An electron in a hard sphere with a field gradient and a trigonal field

In atomic units and without spin, H = ½p² − 10(2z² − x² − y²) + 10(x³ − 3xy²) in the continuum ball r < 1, with ψ = 0 at its wall. Enclose E, the lowest level with L_z ≡ 0 mod 3, even parity in y and even parity in z. Levels are counted within that sector.

Bounds are rounded outwards (lower ones and floors down, upper ones up). Gaps come from the printed numbers.

Split off U = −10(2z² − x² − y²) + 10(x³ − 3xy²), which is at least −20 − 10 = −30 in the ball. The rest separates, and local energies bound its first levels:
level | orbital (m) | at least | with U = −30
1 | 1s | 4.93 | −25.07
2 | 3d (0) | 16.60 | −13.40
3 | 2s | 19.73 | −10.27
4 | 4f (3) | 24.41 | −5.59
5 | 5g (0) | 33.47 | 3.47
6 | 4d (0) | 41.35 | 11.35
7 | 6h (3) | 43.76 | 13.76
8 | 3s | 44.41 | 14.41
9 | 5f (3) | 54.25 | 24.25

Try f = (1 − r)Y(0, 0), where Y(ℓ, m) are normalized spherical harmonics with Condon–Shortley signs, taken real and going as cos mφ.
  (2z² − x² − y²)Y(0, 0) = r²[(2√5/5)Y(2, 0)], and ⟨r²⟩ = 2/7.
  (x³ − 3xy²)Y(0, 0) = r³[−(2√70/35)Y(3, 3)], and ⟨r³⟩ = 5/28.
With ⟨½p²⟩ = 5, E ≤ 5, and the variance is 15.91. Temple's bound E ≥ ⟨H⟩ − variance/(ρ − ⟨H⟩) needs a floor ρ under level 2 but above ⟨H⟩, and −13.40 is too low.

To raise it, replace U by sU − 30(1 − s), so that every level rises with s. A floor ρ for one level then stays valid at larger s. There, each negative root of (H − ρ)v = μ(H − ρ)²v in a basis gives a floor ρ + 1/μ for one of the levels below (Lehmann). With 123 polynomials, and each s chosen beforehand from their Ritz values:
s | floor used | new floors, from level 1 | seconds, given the matrices
0.3 | 24.25 for level 9 | −16.15, −5.33, −1.16, 4.39, 11.59, 19.54, 22.65, 23.58 | 0.007
0.4 | 22.65 for level 7 | −13.21, −2.70, 1.90, 7.71, 14.27, 22.23 | 0.006
0.65 | 22.23 for level 6 | −5.97, 3.83, 9.56, 16.01, 20.94 | 0.006
0.75 | 20.94 for level 5 | −3.12, 6.44, 12.62, 19.31 | 0.005
0.95 | 19.31 for level 4 | 2.51, 11.66, 18.72 | 0.006
1 | 18.72 for level 3 | 3.90, 12.97 | 0.006
With ρ = 12.97 as the floor for level 2, the single function f gives E ≥ 5.000 − 15.91/7.97 ≥ 3.0. Two orthogonal functions, each normalized, do better:
function | row of H | row of H² | coefficient
(1 − r)Y(0, 0) | 5.00, −3.09 | 40.91, −66.81 | 10
r²(1 − r)Y(2, 0) | −3.09, 15.09 | −66.81, 387.15 | 1
That mixture has ⟨H⟩ ≈ 453.29/101 ≈ 4.488, ⟨H²⟩ ≈ 3141.95/101 ≈ 31.108 and variance 10.97, so 3.1 ≤ E ≤ 4.5.

Lehmann's lower bound is Temple's for the best mixture. Here it and Ritz's upper bound use polynomials in r, x, y and z that vanish at the wall, and Δ ≈ 9.07 is the distance to level 2.
degree | functions | Lehmann from 12.97 | Ritz | gap/Δ | seconds, given the matrices
1 | 1 | 3.0 | 5.1 | 0.23 | 0.003
2 | 2 | 3.0 | 5.1 | 0.23 | 0.003
3 | 4 | 3.73 | 4.06 | 0.036 | 0.004
4 | 7 | 3.84 | 3.98 | 0.015 | 0.004
5 | 11 | 3.897 | 3.914 | 0.0019 | 0.003
7 | 23 | 3.90176 | 3.90265 | 9.8e-5 | 0.004
9 | 41 | 3.902339 | 3.902385 | 5.1e-6 | 0.005
11 | 67 | 3.90238125 | 3.90238173 | 5.3e-8 | 0.006
The first floor, −13.40, is below E itself.

The best function has ⟨2z² − x² − y²⟩ ≈ 0.228 (f has 0) and ⟨x³ − 3xy²⟩ ≈ −0.00543 (f has 0), and its largest weights are 0.8996 on Y(0, 0), 0.0972 on Y(2, 0), 0.0020 on Y(4, 0), 0.0011 on Y(3, 3) and 4.4e-5 on Y(5, 3) (uncertified).

Scaling the applied fields:
factor | steps in s | level 2's floor before | after | lower | upper
0.1 | 1 | 13.60 | 16.33 | 4.9263 | 4.9264
0.3 | 2 | 7.60 | 15.67 | 4.8558 | 4.8559
0.7 | 4 | −4.40 | 14.14 | 4.4657 | 4.4658
1 | 6 | −13.40 | 12.97 | 3.9023 | 3.9024
1.3 | 7 | −22.40 | 11.89 | 3.0503 | 3.0504